Glauber dynamics of the Ising model with mixed couplings on the breathing kagome lattice

Every site of the breathing kagome lattice (each site has 2 up-triangle bonds and 2 down-triangle bonds) has a spin + or −. A configuration's weight has a factor 5/4 per up-triangle bond with equal spins and 1/3 per down-triangle bond with equal spins. At rate 1 each site is redrawn given the rest. Bound the generator's least nonzero decay rate Δ, for all large periodic systems whose sides are multiples of 6 cells.

All bounds and ranges are rounded outwards (lower limits down, upper ones up). The percentage width comes from the printed bounds.

Dobrushin's bound. A one-site difference between two coupled copies heals at rate 1. It spreads to a neighbour no faster than its influence, the total variation by which it changes that neighbour's law. So Δ ≥ 1 − Σ influence. Throughout, outside neighbours are treated as independent, even if shared or adjacent, which only adds cases. A site's law, as one neighbour (the partner) changes, with one row for each value of its odds:
other neighbours | odds +:− without the partner | P(+) if the partner is +, − | influence
up-triangle bond:
up-triangle +, down-triangle ++ | 5:36 | 25/169, 1/10 | 81/1690
up-triangle +, down-triangle +− | 5:4 | 25/41, 1/2 | 9/82
up-triangle +, down-triangle −− | 45:4 | 225/241, 9/10 | 81/2410
up-triangle −, down-triangle ++ | 4:45 | 1/10, 16/241 | 81/2410
up-triangle −, down-triangle +− | 4:5 | 1/2, 16/41 | 9/82
up-triangle −, down-triangle −− | 36:5 | 9/10, 144/169 | 81/1690
down-triangle bond:
up-triangle ++, down-triangle + | 25:48 | 25/169, 25/41 | 3200/6929
up-triangle ++, down-triangle − | 75:16 | 25/41, 225/241 | 3200/9881
up-triangle +−, down-triangle + | 1:3 | 1/10, 1/2 | 2/5
up-triangle +−, down-triangle − | 3:1 | 1/2, 9/10 | 2/5
up-triangle −−, down-triangle + | 16:75 | 16/241, 16/41 | 3200/9881
up-triangle −−, down-triangle − | 48:25 | 16/41, 144/169 | 3200/6929
With the largest influences rounded up, 1 − (2·9/82 + 2·0.4619) is about −0.14, so it fails.

Pairs. Minus the generator is a sum H of projectors hₓ = 1 − (conditional average over site x), which commute unless adjacent, so H² ≥ H + Σ{h,h′} over bonds. Also {h,h′} ≥ −c(h + h′), with c the two sites' maximal correlation given the rest. The largest distinct values:
bond | their odds without each other | joint weights | c²
up-triangle | 5:4, 5:4 | [[25,16], [16,16]] | 144²/(41·32·41·32) = 81/6724
down-triangle | 25:48, 25:48 | [[625,3600], [3600,2304]] | 0.2133
So the largest c on each bond equals the largest influence, and this gains nothing on Dobrushin.

Clusters. A semidefinite program shares the products in H² among the bonds and the connected sets of k sites, so that each set's Σb{h,h′} + Σah is ≥ 0 for every boundary. Then Δ ≥ 1 − Σa, summed over the sets that contain a site.
k | shapes | boundary cases | Δ ≥ (each a constant) | Δ ≥ (each a depends on the neighbours) | unknowns in the latter | seconds
2 | 2 | 42 | fails (≈ −0.14) | none | 24 | 0.02
3 | 3 | 206 | 0.383 | 0.405 | 87 | 0.3
4 | 4 | 786 | 0.400 | 0.415 | 168 | 7
Without the positive products of non-neighbours, k = 4 gives 0.409.

Upper bound. Δ ≤ ⟨H²⟩/⟨H⟩ for any test function. Take Σεₓuₓ, with u = 1, −1 on +, − and ε having phases in multiples of π/3 whose differences have mean cosine 1 on up-triangle bonds and −1/2 on down-triangle bonds (averaging over the pattern's symmetric images gives every such bond that mean). With dₓ = hₓuₓ, the ratio is 1 + 2Σ_bonds Re(ε*ε′)⟨dd′⟩/Σ_sites |ε|²⟨d²⟩. Each average lies between its extremes over all boundary conditions of a surrounding patch:
patch | ⟨d²⟩ | ⟨dd′⟩ up-triangle | ⟨dd′⟩ down-triangle | Δ ≤
7 sites (0.01 s) | 0.721 to 0.768 | −0.0663 to −0.0592 | 0.281 to 0.303 | 0.480
10 sites (0.02 s) | 0.735 to 0.766 | −0.0662 to −0.0611 | 0.284 to 0.301 | 0.470
14 sites (0.04 s) | 0.74 to 0.762 | −0.0657 to −0.0622 | 0.29 to 0.298 | 0.457
20 sites (0.8 s) | 0.748 to 0.757 | −0.0649 to −0.0629 | 0.293 to 0.295 | 0.447
Per cell, the last is 1 + (−6·0.0629 − 3·0.293)/(3·0.757). So 0.415 ≤ Δ ≤ 0.447, a width of 7.2% of the upper bound.